A relativistic kinetic energy with a quadratic-plus-quartic potential on the line

(a) A particle on the line has H = √(p² + M²) + V with M = 0 and V = 2x⁴ + x²/4 (ħ = c = 1). Enclose its lowest energy E₀.
(b) Enclose its lowest energy E₀ among odd states. The rest is as in (a).

Bounds are rounded outwards (lower ones down, upper ones up), and Kato's constant is rounded down. Gaps and percentages come from the rounded numbers as printed.

(a) As e^(−t|p|) preserves positivity, Barta's |p| ≥ (|p|φ)/φ holds for φ > 0. On the Poisson kernel b(b² + x²)^(−1), |p| acts as −∂/∂b. Take x > 0, since all terms are even.

φ = (1 + x²)^(−1) gives |p| ≥ (1 − x²)/(1 + x²). With U = V + (1 − x²)/(1 + x²),
  (x² + 1)(U − 3/4) = 2x⁶ + 9x⁴/4 − 3x²/2 + 1/4 = (9/4)(x² − 1/3)² + 2x⁶ ≥ 0
so E₀ ≥ 3/4 = 0.75.

Upper bound. The state ψ = e^(−a²x²/2) has ⟨H⟩ = a/√π + 3/(2a⁴) + 1/(8a²). That is least near a = 1.64, and a = 5/3 gives E₀ ≤ 5/(3√π) + 243/1250 + 9/200 < 1.18.

So 0.75 ≤ E₀ ≤ 1.18, a gap of 37% of the height above M + min V (1.17). Numerically (uncertified) E₀ ≈ 1.174. On the same scale the lower bound misses it by 36%, and the upper by 0.51%.

(b) Writing ψ = xf(|x|) makes f a radial function in 3 dimensions, on which |p| acts as it does there. On the Poisson kernel b(b² + x²)^(−2), and on its integral over b, |p| acts as −∂/∂b.

Kato's inequality has the constant 2/π > 5/8 here, so |p| ≥ (5/8)/x. With U = V + (5/8)/x,
  x(U − 5/4) = 2x⁵ + x³/4 − 5x/4 + 5/8 = (x − 1/2)²(2x³ + 2x² + 7x/4 + 1/4) + (x − 3/4)² + x/16 ≥ 0
so E₀ ≥ 5/4 = 1.25.

φ = (1/4 + x²)^(−1) gives |p| ≥ 1/(1/4 + x²). With U = V + 1/(1/4 + x²),
  (4x² + 1)(U − 31/16) = 8x⁶ + 3x⁴ − 15x²/2 + 33/16 = (x² − 1/2)²(8x² + 2) + 9(x² − 5/12)² ≥ 0
so E₀ ≥ 31/16 > 1.937.

φ = (1 + x²)^(−2) gives |p| ≥ (3 − x²)/(1 + x²). With U = V + (3 − x²)/(1 + x²),
  (x² + 1)(U − 9/4) = 2x⁶ + 9x⁴/4 − 3x² + 3/4 = (x² − 1/2)²(2x² + 2) + (9/4)(x² − 1/3)² ≥ 0
so E₀ ≥ 9/4 = 2.25.

Upper bound. The state f = e^(−a²x²/2) has ⟨H⟩ = 2a/√π + 15/(2a⁴) + 3/(8a²). That is least near a = 1.96, and a = 2 gives E₀ ≤ 4/√π + 15/32 + 3/32 = 9/16 + 4/√π < 2.820.

So 2.250 ≤ E₀ ≤ 2.820, a gap of 20% of the height above M + min V (2.81). Numerically (uncertified) E₀ ≈ 2.8103. On the same scale the lower bounds 1.250, 1.937 and 2.250 miss it by 56%, 31% and 20%, and the upper by 0.35%.